Temple's inequality for a quadratic-plus-quartic potential on the line

(a) A particle on the line has H = −d²/dx² + V with V = 2x⁴ − x² (ħ²/2m = 1). E₀ is its lowest energy among odd states. Enclose E₀ from the mean and variance of H in simple states, with a proved bound on the next level.
(b) As in (a), with V = 2x⁴ − 2x².
(c) As in (a), with V = 2x⁴ − 4x².

Bounds are rounded outwards (lower ones down, upper ones up), and energy variances are rounded up. Gaps and percentages come from the rounded numbers as printed.

(a) Writing ψ = xf(|x|) makes f a radial function in 3 dimensions, with ∇²f = f″ + 2f′/x and weight x². Below, x stands for |x|.

Let E₁ be the next level in this sector. The harmonic potential V₀ = 4x² has levels eₙ = 2(4n + 3). Since
  V − V₀ + 25/8 = 2x⁴ − 5x² + 25/8 = 2(x² − 5/4)² ≥ 0
min–max gives E₁ ≥ 14 − 25/8 = 87/8.

If E₁ ≥ ρ, then (H − E₀)(H − ρ) ≥ 0, so a state of mean energy η < ρ and variance σ² gives Temple's bounds η − σ²/(ρ − η) ≤ E₀ ≤ η. Take ρ = 87/8.

For f = φ = e^(−x²), (H − 6)f = (2x⁴ − 5x²)φ. Averaging over the normalized φ², ⟨xⁿ⁺²⟩/⟨xⁿ⟩ = (n + 3)/4, so ⟨x²⟩ = 3/4, ⟨x⁴⟩ = 15/16, ⟨x⁶⟩ = 105/64 and ⟨x⁸⟩ = 945/256. Then
  (f, (H − 6)f) = ⟨2x⁴ − 5x²⟩ = 15/8 − 15/4 = −15/8
  ‖(H − 6)f‖² = ⟨4x⁸ − 20x⁶ + 25x⁴⟩ = 945/64 − 525/16 + 375/16 = 345/64
so η = 6 − 15/8 = 33/8 and σ² = 345/64 − (15/8)² = 15/8. Thus E₀ ≥ 33/8 − (15/8)/(87/8 − 33/8) = 277/72 > 3.847.

For f = (1 + x²)φ with φ = e^(−3x²/2), (H − 4)f = (2x⁶ − 8x⁴ + 7x² − 1)φ. Averaging over the normalized φ², ⟨xⁿ⁺²⟩/⟨xⁿ⟩ = (n + 3)/6, so ⟨x²⟩ = 1/2, ⟨x⁴⟩ = 5/12, ⟨x⁶⟩ = 35/72, ⟨x⁸⟩ = 35/48, ⟨x¹⁰⟩ = 385/288 and ⟨x¹²⟩ = 5005/1728. Then
  ‖f‖² = ⟨x⁴ + 2x² + 1⟩ = 5/12 + 1 + 1 = 29/12
  (f, (H − 4)f) = ⟨2x⁸ − 6x⁶ − x⁴ + 6x² − 1⟩ = 35/24 − 35/12 − 5/12 + 3 − 1 = 1/8
  ‖(H − 4)f‖² = ⟨4x¹² − 32x¹⁰ + 92x⁸ − 116x⁶ + 65x⁴ − 14x² + 1⟩ = 5005/432 − 385/9 + 805/12 − 1015/18 + 325/12 − 7 + 1 = 253/432
so η = 4 + (1/8)/(29/12) = 235/58 and σ² = (253/432)/(29/12) − (3/58)² = 1814/7569. Thus E₀ ≥ 235/58 − (1814/7569)/(87/8 − 235/58) > 4.016.

So 4.016 ≤ E₀ ≤ 4.052, a gap of 0.86% of the height above the bottom of the well (4.17). Numerically (uncertified) E₀ ≈ 4.0411. On the same scale the lower bounds 3.847 and 4.016 miss it by 4.7% and 0.60%, and the upper bounds 4.125 and 4.052 by 2.0% and 0.26%. By Eckart's inequality the last state has a squared overlap of at least (ρ − η)/(ρ − E₀) ≥ (1583/232)/(87/8 − 4.016) ≥ 0.9947 with the true one.

(b) The harmonic potential V₀ = 4x² has levels eₙ = 2(4n + 3). Since
  V − V₀ + 9/2 = 2x⁴ − 6x² + 9/2 = 2(x² − 3/2)² ≥ 0
min–max gives E₁ ≥ 14 − 9/2 = 19/2.

Take ρ = 19/2.

For f = φ = e^(−x²), (H − 6)f = (2x⁴ − 6x²)φ. Averaging over the normalized φ², ⟨xⁿ⁺²⟩/⟨xⁿ⟩ = (n + 3)/4, so ⟨x²⟩ = 3/4, ⟨x⁴⟩ = 15/16, ⟨x⁶⟩ = 105/64 and ⟨x⁸⟩ = 945/256. Then
  (f, (H − 6)f) = ⟨2x⁴ − 6x²⟩ = 15/8 − 9/2 = −21/8
  ‖(H − 6)f‖² = ⟨4x⁸ − 24x⁶ + 36x⁴⟩ = 945/64 − 315/8 + 135/4 = 585/64
so η = 6 − 21/8 = 27/8 and σ² = 585/64 − (21/8)² = 9/4. Thus E₀ ≥ 27/8 − (9/4)/(19/2 − 27/8) = 1179/392 > 3.00.

So 3.00 ≤ E₀ ≤ 3.38, a gap of 10% of the height above the bottom of the well (3.73). Numerically (uncertified) E₀ ≈ 3.225. On the same scale the lower bound misses it by 6.0%, and the upper by 4.2%. By Eckart's inequality this state has a squared overlap of at least (ρ − η)/(ρ − E₀) ≥ (49/8)/(19/2 − 3) ≥ 0.942 with the true one.

(c) The harmonic potential V₀ = 4x² has levels eₙ = 2(4n + 3). Since
  V − V₀ + 8 = 2x⁴ − 8x² + 8 = 2(x² − 2)² ≥ 0
min–max gives E₁ ≥ 14 − 8 = 6.

Take ρ = 6.

For f = φ = e^(−5x²/6), (H − 5)f = (2x⁴ − 61x²/9)φ. Averaging over the normalized φ², ⟨xⁿ⁺²⟩/⟨xⁿ⟩ = 3(n + 3)/10, so ⟨x²⟩ = 9/10, ⟨x⁴⟩ = 27/20, ⟨x⁶⟩ = 567/200 and ⟨x⁸⟩ = 15309/2000. Then
  (f, (H − 5)f) = ⟨2x⁴ − 61x²/9⟩ = 27/10 − 61/10 = −17/5
  ‖(H − 5)f‖² = ⟨4x⁸ − 244x⁶/9 + 3721x⁴/81⟩ = 15309/500 − 3843/50 + 3721/60 = 11831/750
so η = 5 − 17/5 = 8/5 and σ² = 11831/750 − (17/5)² = 3161/750. Thus E₀ ≥ 8/5 − (3161/750)/(6 − 8/5) = 2119/3300 > 0.642.

For f = (1 + x²)φ with φ = e^(−5x²/4), (H − 1)f = (2x⁶ − 33x⁴/4 + 25x²/4 + 1/2)φ. Averaging over the normalized φ², ⟨xⁿ⁺²⟩/⟨xⁿ⟩ = (n + 3)/5, so ⟨x²⟩ = 3/5, ⟨x⁴⟩ = 3/5, ⟨x⁶⟩ = 21/25, ⟨x⁸⟩ = 189/125, ⟨x¹⁰⟩ = 2079/625 and ⟨x¹²⟩ = 27027/3125. Then
  ‖f‖² = ⟨x⁴ + 2x² + 1⟩ = 3/5 + 6/5 + 1 = 14/5
  (f, (H − 1)f) = ⟨2x⁸ − 25x⁶/4 − 2x⁴ + 27x²/4 + 1/2⟩ = 378/125 − 21/4 − 6/5 + 81/20 + 1/2 = 281/250
  ‖(H − 1)f‖² = ⟨4x¹² − 33x¹⁰ + 1489x⁸/16 − 809x⁶/8 + 493x⁴/16 + 25x²/4 + 1/4⟩ = 108108/3125 − 68607/625 + 281421/2000 − 16989/200 + 1479/80 + 15/4 + 1/4 = 76909/25000
so η = 1 + (281/250)/(14/5) = 981/700 and σ² = (76909/25000)/(14/5) − (281/700)² < 0.938. Thus E₀ ≥ 981/700 − 0.938/(6 − 981/700) > 1.197.

So 1.197 ≤ E₀ ≤ 1.402, a gap of 6.2% of the height above the bottom of the well (3.32). Numerically (uncertified) E₀ ≈ 1.3229. On the same scale the lower bounds 0.642 and 1.197 miss it by 21% and 3.8%, and the upper bounds 1.600 and 1.402 by 8.3% and 2.4%. By Eckart's inequality the last state has a squared overlap of at least (ρ − η)/(ρ − E₀) ≥ (3219/700)/(6 − 1.197) ≥ 0.957 with the true one.